First stop band for sound in a laminate of three layers

Longitudinal waves cross an infinite laminate of period 1, obeying −(p u′)′ = λ w u with λ = (2πν)². Its layers have thicknesses d = 0.4, 0.3 and 0.3, moduli p = 20, 4 and 2, and densities w = 8, 3 and 1.5. Bound the frequencies ν₁ and ν₂ at the edges of the first gap.

Bounds are rounded outwards (lower ones down, upper ones up). Percentages come from the printed numbers, and those after “at least” are rounded down.

The edges are the two lowest antiperiodic eigenvalues λⱼ = 1/xⱼ, and by Hadamard's theorem the period's transfer matrix has (2 + tr T)/4 = Π(1 − λxⱼ). A layer with r = d/p, m = wd and φ² = λrm multiplies (u, pu′) by [[cos φ, r sin φ/φ], [−λm sin φ/φ, cos φ]]. The running product T is a power series with exact rational coefficients, shown here cut short and rounded:

through layer | r | m | T₁₁ | T₁₂ | T₂₁ | T₂₂
1 | 0.02 | 3.2 | 1 − 0.032λ + 0.00017067λ² | 0.02 − 0.00021333λ | −3.2λ + 0.034133λ² | 1 − 0.032λ + 0.00017067λ²
2 | 0.075 | 0.9 | 1 − 0.30575λ + 0.0067005λ² | 0.095 − 0.0041321λ | −4.1λ + 0.18106λ² | 1 − 0.08375λ + 0.0018350λ²
3 | 0.15 | 0.45 | 1 − 0.9545λ + 0.051287λ² | 0.245 − 0.021588λ | −4.55λ + 0.46208λ² | 1 − 0.16025λ + 0.0071918λ²

The full, unrounded product has
(2 + tr T)/4 ≈ 1 − 0.2786875 λ + 0.01461968 λ² − 0.0002926594 λ³ + 3.121699×10⁻⁶ λ⁴ − 2.070578×10⁻⁸ λ⁵ + …

The xⱼ are the Green's operator's eigenvalues, all positive, and Newton's identities give its traces sₙ = Σ xⱼⁿ:
s₁ = Σr Σm/4 = 0.245×4.55/4 = 0.2786875
s₂ ≈ 0.2786875 s₁ − 0.01461968 × 2 ≈ 0.04842736
s₃ ≈ 0.2786875 s₂ − 0.01461968 s₁ + 0.0002926594 × 3 ≈ 0.01029976
s₄ ≈ 0.2786875 s₃ − 0.01461968 s₂ + 0.0002926594 s₁ − 3.121699×10⁻⁶ × 4 ≈ 0.002231496
s₅ ≈ 0.2786875 s₄ − 0.01461968 s₃ + 0.0002926594 s₂ − 3.121699×10⁻⁶ s₁ + 2.070578×10⁻⁸ × 5 ≈ 0.0004847171

Since x₁ ≤ s₁, ν₁ ≥ 0.301 (Lyapunov, Krein). The ratio sₙ/sₙ₋₁ bounds x₁ from below, being a weighted mean of the xⱼ. Likewise the roots of (s₃ − xs₂)(s₅ − xs₄) = (s₄ − xs₃)² are Ritz values, and bound x₁ and x₂ from below. From these s₂ to s₅, x² − 0.247271x + 0.00651150 ≈ 0, so x₁ ≥ 0.21730 and x₂ ≥ 0.0299. Each leaves less of s₅ for the other: x₁⁵ + x₂⁵ ≤ s₅, with x₂ ≤ x₁, gives x₁ ≤ 0.21732 and x₂ ≤ 0.0463. The exact traces confirm all four. Without rounding, in terms of ν = 1/(2π√x), and ending at other traces, against a true gap of about 0.53371 (uncertified, from the roots of 2 + tr T):

last trace | ν₁ | ν₂ | share of the gap proved
1 | ≥ 0.301 | ≥ 0.426 | none
2 | [0.339, 0.382] | ≥ 0.433 | 9.56%
3 | [0.3412, 0.3452] | ≥ 0.536 | 35.7%
4 | [0.34138, 0.34166] | [0.644, 1.208] | 56.6%
5 | [0.3414078, 0.3414161] | [0.770, 0.920] | 80.3%
6 | [0.3414088, 0.3414092] | [0.841, 0.884] | 93.6%
7 | [0.3414089, 0.3414090] | [0.8671, 0.8767] | 98.5%
8 | [0.3414089, 0.3414090] | [0.8734, 0.8755] | 99.7%
9 | [0.3414089, 0.3414090] | [0.87477, 0.87518] | 99.9%

Nine traces take 13 ms and forbid 0.3414090 < ν < 0.87477, a band 88% as wide as its central frequency. By their upper bounds, the two edges supply at least 77% and 11% of s₁, and 99% and 0.35% of s₃. The travel time is Σ√(rm) ≈ 0.253 + 0.260 + 0.260, so Bragg's condition gives ν ≈ 0.647, inside the gap.